The terms of spin 0 of g¹⁴ with a reversed quadrupole force: a test of Hund's first rule by pair counting

14 electrons occupy the 18 states of one l = 4 shell, without spin–orbit coupling. With n_λ the number of pairs of orbital angular momentum λ,
H = 79 n₀ − 100 n₁ − 46 n₂ − 53 n₃ + 23 n₄ + 31 n₅ + 72 n₆ − 2 n₇ − 38 n₈,
scaled and rounded from Coulomb repulsion on a sphere's surface, with the monopole part dropped and the quadrupole part reversed. Bound E, the lowest of the 42 terms of spin 0, and compare it with the term that Hund's rules pick.

Bounds are rounded outwards (lower ones down, upper ones up), and the distance to Hund's term down. Gaps and percentages come from the printed numbers.

Hund's term ⁵N occurs once and contains the determinant with m = 4, …, −4 up and m = 4, 3, 2, 1, 0 down. That has n₀ = 5/9, n₁ = 5, n₂ = 25/9, n₃ ≈ 12.17, n₄ = 5, n₅ ≈ 20.02, n₆ = 65/9, n₇ ≈ 28.81 and n₈ = 85/9, so, from the unrounded numbers, E(⁵N) ≈ −389.97. Likewise m = 4, 3, 2, 1, 0, −1, −2 up and m = 4, 3, 2, 1, 0, −1, −2 down is a ¹T state with n₀ = 5/9, n₁ = 5, n₂ = 25/9, n₃ = 35/3, n₄ = 5, n₅ = 55/3, n₆ = 346/45, n₇ = 28 and n₈ = 539/45, so E ≤ −476.4.

Minimizing ⟨H⟩ over mean n_λ ≥ 0, under conditions that every state obeys, bounds E from below. Of the 91 pairs, spin 0 makes Y = n₁ + n₃ + n₅ + n₇ = S(S + 1)/2 + 3·14·12/8 = 63 triplets. So E ≥ −7588.0, at n₁ = 63 and n₂ = 28. The squares of the charge and spin multipoles of rank k ≤ 8 can't be negative: G_k = 14 + 2 Σ R_k n_λ ≥ 0 and G′_k = 42 + 2 (Σ_(λ odd) − 3 Σ_(λ even)) R_k n_λ ≥ 0, with the 6j symbol R_k = 9(−1)^λ{4 4 λ; 4 4 k}. The four holes form pairs too. In a channel of w = 2λ + 1 (singlet) or 3(2λ + 1) (triplet) states, reordering the operators counts h_λ = n_λ + w(1 − 2·14/18) ≥ 0 of them, so n₀ ≥ 5/9, n₁ ≥ 5, n₂ ≥ 25/9, n₃ ≥ 35/3, n₄ ≥ 5, n₅ ≥ 55/3, n₆ ≥ 65/9, n₇ ≥ 25 and n₈ ≥ 85/9. With v particles unpaired (the seniority), the quasi-spin Casimir gives n₀ = (14 − v)(6 − v)/36. The levels divide into 1 with v = 0, 4 with v = 2 and 37 with v = 4, so n₀ ≤ 7/3.

Each step imposes the violated condition that raises the bound most. Only the closest runners-up are named, and bounds come from the unrounded minima.
1. G′₈ = 42 − (72930 n₀ + 19448 n₁ + 37128 n₂ + 6188 n₃ + 7140 n₄ + 680 n₅ + 408 n₆ + 17 n₇ + 3 n₈)/12155 is −144 there. Imposing G′₈ ≥ 0 gives E ≥ −4830.5, at n₁ ≈ 9.09, n₃ ≈ 53.91 and n₈ = 28. In its place, G₈ (which was −58) would give −5076.7, n₇ ≥ 25 would give −5138.0 and G₁ (which was −153) would give −5153.6.
2. G′₁ = 42 + (60 n₀ − 19 n₁ + 51 n₂ − 14 n₃ + 30 n₄ − 5 n₅ − 3 n₆ + 8 n₇ − 48 n₈)/10 is −185 there. Imposing G′₁ ≥ 0 gives E ≥ −2806.2, at n₃ ≈ 57.54, n₄ ≈ 21.61, n₇ ≈ 5.46 and n₈ ≈ 6.39. In its place, G₈ (which was −28) would give −3345.7, n₅ ≥ 55/3 would give −3648.4 and n₆ ≥ 65/9 would give −4025.6.
3. Imposing n₅ ≥ 55/3 gives E ≥ −1804.0, at n₁ ≈ 5.21, n₃ ≈ 39.46, n₄ ≈ 21.37, n₅ = 55/3 and n₈ ≈ 6.63. In its place, n₆ ≥ 65/9 would give −2376.7.
4. Imposing n₆ ≥ 65/9 gives E ≥ −1348.0, at n₁ ≈ 7.16, n₃ ≈ 37.51, n₄ ≈ 17.33, n₅ = 55/3, n₆ = 65/9 and n₈ ≈ 3.45. In its place, G₁ (which was −71) would give −1592.3.
5. G₁ = 14 − (20 n₀ + 19 n₁ + 17 n₂ + 14 n₃ + 10 n₄ + 5 n₅ − n₆ − 8 n₇ − 16 n₈)/10 is −72.4 there. Imposing G₁ ≥ 0 gives E ≥ −1130.3, at n₁ ≈ 4.85, n₂ = 809/99, n₃ ≈ 15.67, n₅ = 55/3, n₆ = 65/9, n₇ ≈ 24.15 and n₈ = 416/33. In its place, n₇ ≥ 25 would give −1142.6.
6. Imposing n₀ ≥ 5/9 gives E ≥ −1006.7, at n₀ = 5/9, n₁ ≈ 3.33, n₂ = 749/99, n₃ ≈ 17.54, n₅ = 55/3, n₆ = 65/9, n₇ ≈ 23.80 and n₈ ≈ 12.66. In its place, G′₅ (which was −12) would give −1076.8.
7. Imposing n₄ ≥ 5 gives E ≥ −1000.3, at n₀ = 5/9, n₁ ≈ 12.65, n₂ = 359/99, n₃ ≈ 6.09, n₄ = 5, n₅ = 55/3, n₆ = 65/9, n₇ ≈ 25.92 and n₈ ≈ 11.60. In its place, G₆ (which was −2.4) would give −1001.5.
8. G₈ = 14 + (24310 n₀ − 19448 n₁ + 12376 n₂ − 6188 n₃ + 2380 n₄ − 680 n₅ + 136 n₆ − 17 n₇ + n₈)/12155 is −4.54 there. Imposing G₈ ≥ 0 gives E ≥ −835.4, at n₀ = 5/9, n₁ ≈ 7.99, n₂ = 359/99, n₃ ≈ 11.81, n₄ = 5, n₅ = 55/3, n₆ = 65/9, n₇ ≈ 24.86 and n₈ ≈ 11.60. In its place, n₃ ≥ 35/3 would give −839.5.
9. Imposing n₇ ≥ 25 gives E ≥ −835.1, at n₀ = 5/9, n₁ ≈ 8.13, n₂ ≈ 3.70, n₃ ≈ 11.54, n₄ = 5, n₅ = 55/3, n₆ = 65/9, n₇ = 25 and n₈ ≈ 11.52.
10. Imposing n₃ ≥ 35/3 gives E ≥ −829.3, at n₀ = 5/9, n₁ = 8, n₂ = 368/99, n₃ = 35/3, n₄ = 5, n₅ = 55/3, n₆ = 65/9, n₇ = 25 and n₈ ≈ 11.51.
Now all 26 hold. The linear program's multipliers give a certificate, in which no term after the first is negative in this sector. Using Σ n_λ = 91,
H = −82100/99 + (4211/33) h₅ + (1250/11) h₆ + (80/33) G₁ + (1383/11) h₀ + (2221/33) h₄ + (1006/11) h₇ + (1511/33) h₃ − (1766/33) (Y − 63) ≥ −82100/99.

The best S = 0 vector in 104 determinants, with n_λ ≈ 0.68, 7.54, 3.58, 12.02, 5.16, 18.34, 7.24, 25.10, 11.33, gives E ≤ −773.9. Its excess of 55.4 over −829.3 comes from the certificate's terms (multiplier times value in the unrounded state), led by (1383/11)·0.129 for h₀ (29%), (1511/33)·0.351 for h₃ (29%), (2221/33)·0.159 for h₄ (19%), (1006/11)·0.102 for h₇ (17%) and (1250/11)·0.0183 for h₆ (4%). The linear program (4 ms) leaves a gap of 14% of 383.9, that vector's distance to ⁵N. For O cubic in the fermion operators, O†O + OO† ≥ 0 has no three-body part. These T1 and T2 conditions (0.2 s) raise the bound to −794.4 (gap 5.3%).
So −404.5 ≤ E − E(⁵N) ≤ −383.9, with the lower bound from the run with T1 and T2, whose own certificate isn't printed. The trial state proves that ⁵N isn't the ground term.

Lower and upper bounds on the lowest term of each spin, measured from ⁵N:
S | how many | linear program | + T1, T2 | at most
2 | 12 | −296.3 | −259.2 | −224.6
1 | 50 | −399.5 | −373.4 | −292.6
0 | 42 | −439.4 | −404.5 | −383.9
The ground state has S = 0, and a change of spin costs at least 10.5.